TM gap above band 3 of a square photonic crystal of round rods, with plane group p4mm

Light in the plane of an infinite crystal obeys −∇²E = (2πν)² εE, for the field perpendicular to the plane, where ν is 1 over the vacuum wavelength. The cell is spanned by perpendicular vectors of length 1. With centres in fractional coordinates, ε = 12 in a disc of radius 0.33 centred at (1/2, 1/2); and ε = 2 elsewhere. Bound max ν₃(k) and min ν₄(k) over the Brillouin zone.

Bounds, including that on |k|, are rounded outwards (lower ones down, upper ones up). So are the percentages that bound gap/midgap, which come from the printed bounds on ν.

Wave vectors are listed in the reciprocal basis, so exp(2πi G·r) is periodic for integers G = (h, j), and |G|² = h² + j². The discs fill f = π×0.33² ≈ 0.3421 of the cell. So ε has mean 5.421 and Fourier coefficients 10 × f F S, where F = 2J₁(x)/x at x = 2π|G| × radius, and S is the mean of exp(−2πi G·r) over the centres. These are the first few, with each entry calculated from unrounded values:

G | G² | x | F | S | coefficient
(1, 0) | 1 | 2.07 | 0.551 | −1 | −1.884
(1, 1) | 2 | 2.93 | 0.248 | 1 | 0.849
(2, 0) | 4 | 4.15 | −0.058 | 1 | −0.198
(2, 1) | 5 | 4.64 | −0.114 | −1 | 0.391
(2, 2) | 8 | 5.86 | −0.103 | 1 | −0.351
(3, 0) | 9 | 6.22 | −0.073 | −1 | 0.251
(3, 1) | 10 | 6.56 | −0.042 | 1 | −0.144

Write [g] for a function's matrix in the kept plane waves. Ritz's method, with [ε], gives upper bounds. By Cauchy–Schwarz, multiplication by a positive g is at least the operator that is [1/g]⁻¹ on those waves and 0 on the rest. Apply that to g = c − ε, with a constant c > 12. The omitted waves then decouple and see ε = c. So replacing [ε] by c − [1/g]⁻¹ gives lower bounds, so long as each omitted wave has |k + G|² ≥ cν².

Symmetry and time reversal leave 1/8 of the zone, a triangle with corners Γ = (0, 0), X = (1/2, 0) and M = (1/2, 1/2). There |k| ≤ 0.70711, so c = (least omitted |G| − 0.70711)²/0.53², rounded down, serves up to ν = 0.53. Where a coarse search puts the edges:

waves | next G² | c | ν₃ at X | ν₄ at M | time
13 | 5 | 8.32 | ≤ 0.388, no lower bound | ≤ 0.434, no lower bound | 3 ms
45 | 16 | 38.6 | [0.3754, 0.3783] | [0.4144, 0.4188] | 8 ms
137 | 45 | 128 | [0.37760, 0.37803] | [0.41759, 0.41821] | 32 ms
349 | 113 | 350 | [0.377885, 0.377982] | [0.41799, 0.41813] | 0.3 s

With 349 waves, the symmetry points and corners have:

k | vacuum ν² | ν₃ | ν₄
Γ | 0, 1 (×4) | [0.369, 0.370] | [0.437, 0.439]
X | 1/4 (×2), 5/4 (×4) | [0.377, 0.378] | [0.480, 0.481]
M | 1/2 (×4) | [0.306, 0.307] | [0.417, 0.419]

The quadratic form is convex in k. So on a triangle, the top Ritz value in the centre's three lowest states is greatest at a corner, and bounds ν₃ from above. Five triangles give ν₃ ≤ 0.3919:

corners | its ν there
Γ, (1/4, 0), (1/4, 1/4) | 0.3891, 0.3829, 0.3460
(1/4, 0), X, (1/4, 1/4) | 0.3807, 0.3919, 0.3510
(1/4, 1/4), (3/8, 1/8), (1/2, 1/4) | 0.3403, 0.3664, 0.3480
(1/4, 1/4), (1/2, 1/4), M | 0.3390, 0.3475, 0.3267
(3/8, 1/8), X, (1/2, 1/4) | 0.3661, 0.3899, 0.3482

For ν₄, take the lower-bound form, replace it by its tangent in k at the centre, and add a large penalty, of rank three, on its own three lowest states there. The least eigenvalue is then at most ν₄², and concave in k, so it's least at a corner. Five triangles give ν₄ ≥ 0.4047:

corners | its ν there
Γ, X, (1/4, 1/4) | 0.4047, 0.4593, 0.4705
(1/4, 1/4), X, (1/2, 1/4) | 0.4632, 0.4614, 0.4544
(1/4, 1/4), (1/2, 1/4), (3/8, 3/8) | 0.4747, 0.4491, 0.4386
(3/8, 3/8), (1/2, 1/4), (1/2, 3/8) | 0.4354, 0.4555, 0.4288
(3/8, 3/8), (1/2, 3/8), M | 0.4358, 0.4281, 0.4097

Now bisect the worst cell repeatedly, each half keeping its parent's bound if that is better.

triangles | max ν₃ ≤ | min ν₄ ≥ | gap/midgap ≥ | time
1 + 1 | 0.4070 | 0.3402 | not proved | 0.1 s
5 + 5 | 0.3919 | 0.4047 | 3.2% | 0.6 s
20 + 20 | 0.3790 | 0.4179 | 9.7% | 2.4 s
80 + 20 | 0.3780 | 0.4179 | 10.0% | 4.0 s

So 0.3780 < ν < 0.4179 has no TM mode. Conversely ν₃ ≥ 0.377885 at X and ν₄ ≤ 0.41813 at M, which encloses both edges and limits the ratio to 10.2%. Before rounding, the cutoff's uncertainty in those two levels makes up nearly all of the enclosures' combined width. Those two Ritz states hold 95% and 50% of their electric energy where ε = 12.

TE modes fill this gap: band 3 runs from below 0.374 at M to above 0.475 at Γ.

With 145 waves and other sizes:

radius | max ν₃ | min ν₄
0.285 | [0.413, 0.415] | [0.448, 0.449]
0.315 | [0.387, 0.389] | [0.431, 0.433]
0.345 | [0.368, 0.369] | [0.402, 0.404]
0.375 | [0.352, 0.354] | [0.374, 0.376]

Raising ε anywhere lowers every frequency, so 0.389 < ν < 0.402 stays free of TM modes even if each radius errs independently by up to 0.015.